An exciton in a polarizable monolayer in a magnetic field

The Rytova–Keldysh attraction with screening length r₀ = 0.5 is v = ∫₀^∞ e^(−t) dt/√(r² + 0.25t²). In excitonic units the relative motion in the continuum plane has H = −½∇² + V, with V = −v + 0.0000125r² for equal masses and zero pseudomomentum in a field B = 0.01. Enclose E, the second level with angular momentum m = 1.

Bounds are rounded outwards (lower ones down, upper ones up), and coefficients so as to lower each tangent and raise the parabola. Gaps and percentages come from the printed numbers.

On radial functions, with measure r dr, H = −½(d²/dr² + (1/r)d/dr) + 0.5/r² + V. Near 0, v ≈ 2 ln(0.5615/r) + 4r, and far out v ≈ 1/r − 0.25/r³. Since V ≥ −1/r, the Coulomb level with one node, n = 5/2, gives E ≥ −1²/(2·2.5²) = −2/25. V is convex in 1/r, so it lies above its tangent at r = 6.4, −0.0002 − 0.9897/r. Hence E ≥ −0.0002 − 0.9897²/(2·2.5²) ≥ −0.0786. V is concave in r², so it lies below the parabola −0.0998 + 0.0001602r² that touches at r = 15. Its frequency is ω = √0.0003204, so E ≤ −0.0998 + 4ω ≤ −0.0282.

Some values, each from the unrounded v:
r | r·v | V | tangent | parabola
0.3 | 0.637 | −2.12 | −3.30 | −0.0998
0.9 | 0.865 | −0.961 | −1.10 | −0.0997
2 | 0.955 | −0.477 | −0.495 | −0.0992
5 | 0.991 | −0.198 | −0.198 | −0.0958
7 | 0.995 | −0.142 | −0.142 | −0.0920
9 | 0.997 | −0.110 | −0.110 | −0.0868
10 | 0.998 | −0.0985 | −0.0992 | −0.0838
20 | 0.999 | −0.0450 | −0.0497 | −0.0357
50 | 1.00 | 0.0113 | −0.0200 | 0.301

Temple's E ≥ ⟨H⟩ − variance/(ρ − ⟨H⟩) needs a floor ρ under all but two levels of m = 1. The tangent at r = 12, with n = 7/2, gives 0.00511 − 1.039²/(2·3.5²) ≥ −0.03896. That is used as ρ.

Lehmann's and Ritz's bounds from r (1 + αr)exp(−αr), with a geometric sequence of α chosen afresh in each row. The moments (uncertified) are Ritz's, and the variance is that of the mixture with the highest Temple bound. Gaps are relative to the last ⟨v⟩.
functions | first α | ratio | ⟨r⟩ | ⟨v⟩ | variance | lower | upper | gap/⟨v⟩ | seconds, given the α
2 | 0.28 | 3 | 10.6 | 0.133 | 3.2e-4 | −0.0819 | −0.0721 | 0.067 | 0.009
3 | 0.28 | 3 | 10.6 | 0.134 | 7.4e-5 | −0.0745 | −0.0722 | 0.016 | 0.01
4 | 0.4 | 1.5 | 9.33 | 0.148 | 6.5e-5 | −0.0753 | −0.0733 | 0.014 | 0.01
6 | 0.4 | 1.5 | 9.36 | 0.147 | 6.2e-6 | −0.07355 | −0.07339 | 0.0011 | 0.01
9 | 0.4 | 1.3 | 9.47 | 0.146 | 1.2e-6 | −0.073457 | −0.073423 | 2.3e-4 | 0.02
13 | 0.4 | 1.3 | 9.47 | 0.146 | 2.3e-8 | −0.07342415 | −0.07342350 | 4.5e-6 | 0.1
18 | 0.3 | 1.3 | 9.47 | 0.146 | 4.1e-10 | −0.073423595 | −0.073423582 | 8.9e-8 | 0.06

So −0.073423595 ≤ E ≤ −0.073423582. Half of the variance comes from r < 0.61 with two functions, and from r < 0.052 with 18. Relative to ⟨v⟩, the earlier lower bounds fall short of the best upper one by 4.5% (Coulomb) and 3.5% (tangent).

Varying r₀:
r₀ | tangent | parabola | lower | upper
0.175 | −0.0796 | −0.0282 | −0.07748 | −0.07747
0.35 | −0.0791 | −0.0282 | −0.07530 | −0.07529
0.5 | −0.0786 | −0.0282 | −0.07343 | −0.07342
0.7 | −0.0779 | −0.028 | −0.07107 | −0.07106
1.4 | −0.0742 | −0.0276 | −0.06422 | −0.06421